One electron on the bare nuclei of H₄OSi (SMILES O[SiH3])

The 6 nuclei of H₄OSi are fixed by this idealized Z-matrix, in bohr and degrees:
O1
Si2 O1 3.15
H3 O1 1.85 Si2 115
H4 Si2 2.8 O1 109 H3 120
H5 Si2 2.8 O1 108 H3 0
H6 Si2 2.8 O1 109 H3 −120
One nonrelativistic electron in ℝ³ has H = −½Δ − Σ Zᵢ/rᵢ in atomic units. We enclose the deepest levels of this ion, H₄OSi²⁵⁺.

Bounds are rounded outwards (lower ones down, upper ones up). Percentages come from the printed numbers.

Near a nucleus Z, the other 5 attract by Φ + U₁ + U₂ + …, where the multipole Uₗ has the angular mean square (Mₗrˡ)²/(2l+1), so M₁ is the field. Its 1s level should be near e = −Z²/2 − Φ. Distances are shown rounded, but all sums use them unrounded.
O1: Φ = 14/3.15 + 1/1.85 + 2×1/4.85 + 1/4.82 ≈ 5.605, so e ≈ −37.605. The fields, 1.4 from Si2, 0.29 from H3, 0.043 from H5, 0.043 from H4 and 1 more, combine to M₁ = 1.42; M₂ = 0.453 and M₃ = 0.197.
Si2: Φ = 8/3.15 + 1/4.27 + 3×1/2.8 ≈ 3.845, so e ≈ −101.845. The fields, 0.81 from O1, 0.13 from H4, 0.13 from H5, 0.13 from H6 and 1 more, combine to M₁ = 0.734; M₂ = 0.219 and M₃ = 0.108.

Cutting space into disjoint balls and their exterior, with Neumann conditions, lowers every level. For a nucleus alone in a ball of radius d, the slopes of hydrogen's regular s and p solutions at Zd give floors, in units of Z²: Si (d = 1) has its first two levels above −0.501×196 and −0.127×196; O (d = 1.1) has its first two levels above −0.501×64 and −0.151×64; H (d = 0.6) has no level under −2.557. In Si2's ball the others attract by at most Σ Z/(distance − 1) ≈ 8/2.15 + 1/3.27 + 3×1/1.8, which rounds up to 5.7. The exterior's potential is harmonic, so it is lowest on some ball's surface. For each ball, here are that attraction, the floors under its first two levels, and the floor under the potential on its surface.
ball | others | first | second | surface
O1 | 9.0 | −41.1 | −18.7 | −16.3
Si2 | 5.7 | −103.9 | −30.6 | −19.7
H3 (the worst H) | 10.9 | −13.5 | – | −12.6
So at most 2 levels lie under ρ = −30.6, set by Si2's second level, and the ground energy is at least −103.9, against −338 for the united atom.

With that count, Temple's lower bound lies about σ²/(−30.6 − e) under the energy of a trial function with variance σ². A plain 1s has σ² ≈ M₁²/Z² + 9M₂²/2Z⁴ + 45M₃²/Z⁶. The factor 1 + Σ Uₗ(1/(lZ²) + r/((l+1)Z)), over l ≤ L, cancels those multipoles and gains about 9M₁²/4Z⁴ + 15M₂²/2Z⁶ + 525M₃²/8Z⁸.
O1: σ² ≈ 1.42²/64 + 0.453²/910 + 0.197²/5825 ≈ 0.032, and with every remainder bounded it is at most 0.032, costing 0.032/7.01 = 0.0046. Polarizing gains 0.0011 + 5.9×10⁻⁶ + 1.5×10⁻⁷, and leaves σ² ≤ 0.00030, 2.0×10⁻⁵, 1.1×10⁻⁵ for L = 1, 2, 3.
Si2: σ² ≈ 0.734²/196 + 0.219²/8537 + 0.108²/167323 ≈ 0.0028, and with every remainder bounded it is at most 0.0028, costing 0.0028/71.2 = 3.9×10⁻⁵. Polarizing gains 3.2×10⁻⁵ + 4.8×10⁻⁸ + 5.2×10⁻¹⁰, and leaves σ² ≤ 6.0×10⁻⁶, 8.1×10⁻⁸, 7.9×10⁻⁹ for L = 1, 2, 3.

Lehmann's method treats the 2 functions together: if (H−λ)(H−ρ) is negative on the span of m of them, m levels lie between λ and ρ. Terms between sites are bounded by Cauchy–Schwarz. This and Ritz's upper bounds take 0.1 s of interval arithmetic. The table has each level's enclosure without polarization, its widths before rounding as L grows, and the best enclosure.
level | near | L=0 | widths at L=1, 2, 3 | best | width/Φ
1 | Si2 | [−101.845101, −101.845061] | 8×10⁻⁸, 1×10⁻⁹, 1×10⁻¹⁰ | [−101.845092951, −101.845092950] | 3×10⁻⁸%
2 | O1 | [−37.6097, −37.6050] | 4×10⁻⁵, 3×10⁻⁶, 1×10⁻⁶ | [−37.606175, −37.606173] | 4×10⁻⁵%

To more digits O1's e is in [−37.6050581, −37.6050580], so level 2 lies between 0.00111 and 0.00112 below it. The balls' −103.9 was 2.0% too low.